The magnetization curve of the spin-1 Heisenberg chain of linked isosceles triangles

Each cell n ∈ ℤ has spins aₙ, bₙ and cₙ of length 1 (ħ = 1), and

H = H₀ − h Sᶻ_total, with H₀ = Σₙ [aₙ·bₙ + bₙ·cₙ + 0.5 aₙ·cₙ + 0.25 cₙ·aₙ₊₁].

Bound M, the ground state's Sᶻ per cell, for h ≥ 0.

Bounds on energies, M and h are rounded outwards (lower ones down, upper ones up). Widths come from the printed bounds.

Let e(h) be the ground-state energy per cell. At h = 1.75, the translates of

K = 0.75 a₁·b₁ + 0.25 a₂·b₂ + b₁·c₁ + 0.5 a₁·c₁ + 0.25 c₁·a₂ − aᶻ₁ − 0.75 aᶻ₂ − 1.5 bᶻ₁ − 0.25 bᶻ₂ − 1.75 cᶻ₁

add up to H. The lowest sectors of K begin at −4.148 for total Sᶻ = 1 (45 states), −4.190 for 2 (30), −4.060 for 3 (15) and −3.732 for 4 (5). So e(1.75) ≥ −4.190.

Below, L ≤ e comes in the same way from clusters of up to seven spins, with optimized weights. These are separate certificates, which are not printed, and L(1.75) = −4.1447 improves on the bound from K. A matrix-product state with ⟨H₀⟩ ≤ ε and magnetization m (both rounded safely) gives e ≤ U = ε − hm, rounded up. Reversing all spins shows that M ≥ 0 for h > 0. A ground state at h is a trial state at h′, so (h′ − h)M ≤ U(h) − L(h′), and the best h′ on each side gives the last column. A cluster certificate proves M = 3 for h > 3.187.

h | ε | m | U | L | proved M
0 | −2.8226 | 0 | −2.8226 | −2.8278 | within ±0.086
0.25 | −2.8226 | 0 | −2.8226 | −2.844 | 0 to 0.42
0.5 | −2.5844 | 0.6452 | −2.907 | −2.926 | 0.25 to 0.95
0.75 | −2.3867 | 1 | −3.1367 | −3.1436 | 0.84 to 1.01
1 | −2.3867 | 1 | −3.3867 | −3.3898 | 0.972 to 1.009
1.25 | −2.3867 | 1 | −3.6367 | −3.6392 | 0.987 to 1.016
1.5 | −2.3867 | 1 | −3.8867 | −3.8909 | 0.993 to 1.032
1.75 | −2.3867 | 1 | −4.1367 | −4.1447 | 0.99 to 1.17
2 | −1.6352 | 1.3882 | −4.4116 | −4.427 | 1.06 to 1.75
2.25 | −0.3435 | 2 | −4.8435 | −4.8479 | 1.66 to 2.01
2.5 | −0.3435 | 2 | −5.3435 | −5.3455 | 1.982 to 2.010
2.75 | −0.3435 | 2 | −5.8435 | −5.8459 | 1.992 to 2.031
3 | 0.1518 | 2.1657 | −6.3453 | −6.3512 | 1.99 to 2.62
3.25 | 2.75 | 3 | −7 | −7 | 3

The trial energy −2.8226 exceeds L(0.5) by at most 0.104, so M ≤ 0.104/(0.5 − h) below 0.5. For 0 < h ≤ 0.1875, this keeps M within 0 to 0.34. The trial state at h = 0 has, averaged over n, ⟨aₙ·bₙ⟩ = −1.396, ⟨bₙ·cₙ⟩ = −1.396, ⟨aₙ·cₙ⟩ = 0.603 and ⟨cₙ·aₙ₊₁⟩ = −1.329.

The trial energy −2.3867 − h exceeds L(0.75) by at most 0.0069 and L(1.75) by at most 0.008, so 1 − 0.0069/(h − 0.75) ≤ M ≤ 1 + 0.008/(1.75 − h) in between. For 1 ≤ h ≤ 1.5, this keeps M within 0.972 to 1.032, where 1 is 1/3 of saturation. The trial state at h = 0.75 has, averaged over n, ⟨aᶻₙ⟩ = 0.692, ⟨bᶻₙ⟩ = −0.385, ⟨cᶻₙ⟩ = 0.692, ⟨aₙ·bₙ⟩ = −1.481, ⟨bₙ·cₙ⟩ = −1.481, ⟨aₙ·cₙ⟩ = 0.991 and ⟨cₙ·aₙ₊₁⟩ = 0.320.

The trial energy −0.3435 − 2h exceeds L(2.25) by at most 0.0044 and L(2.75) by at most 0.0024, so 2 − 0.0044/(h − 2.25) ≤ M ≤ 2 + 0.0024/(2.75 − h) in between. For 2.375 ≤ h ≤ 2.625, this keeps M within 1.964 to 2.020, where 2 is 2/3 of saturation. The trial state at h = 2.25 has, averaged over n, ⟨aᶻₙ⟩ = 0.812, ⟨bᶻₙ⟩ = 0.376, ⟨cᶻₙ⟩ = 0.812, ⟨aₙ·bₙ⟩ = −0.489, ⟨bₙ·cₙ⟩ = −0.489, ⟨aₙ·cₙ⟩ = 0.994 and ⟨cₙ·aₙ₊₁⟩ = 0.547.

At h = 1.25, the rows 1 and 1.75 give (−3.3898 + 3.6367)/0.25 ≤ M ≤ (−3.6367 + 4.1447)/0.5. That interval depends on the cluster (a run of sites in the order a₁, b₁, c₁, a₂, …) as follows.

best of up to three clusters of each length, by the sum of both L | L(1) | L(1.75) | M(1.25) | width, as a part of saturation | time
a₁…a₂ | −3.412 | −4.186 | 0.89 to 1.10 | 7.0% | 0.08 s
c₁…a₃ | −3.398 | −4.162 | 0.954 to 1.051 | 3.2% | 0.1 s
a₁…c₂ | −3.4 | −4.15 | 0.946 to 1.027 | 2.7% | 0.3 s
first table (up to 7 spins) | −3.3898 | −4.1447 | 0.987 to 1.016 | 0.97% | 2 s

The rounded table can't prove an exactly flat plateau, but it limits how wide one can be. A state of magnetization M has ⟨H₀⟩ ≥ L + hM for every row of the first table. To be a ground state it must lie at or below every trial energy, which is possible only between the fields listed here for chosen values of M.

M | ⟨H₀⟩ ≥ | lowest h | highest h
0 | −2.8278 | 0 | (−2.5844 + 2.8278)/0.6452 ≤ 0.38
1 | −2.3892 | (−2.3892 + 2.5844)/(1 − 0.6452) ≥ 0.55 | (−1.6352 + 2.3892)/(1.3882 − 1) ≤ 1.95
2 | −0.3455 | (−0.3455 + 1.6352)/(2 − 1.3882) ≥ 2.10 | (0.1518 + 0.3455)/(2.1657 − 2) ≤ 3.01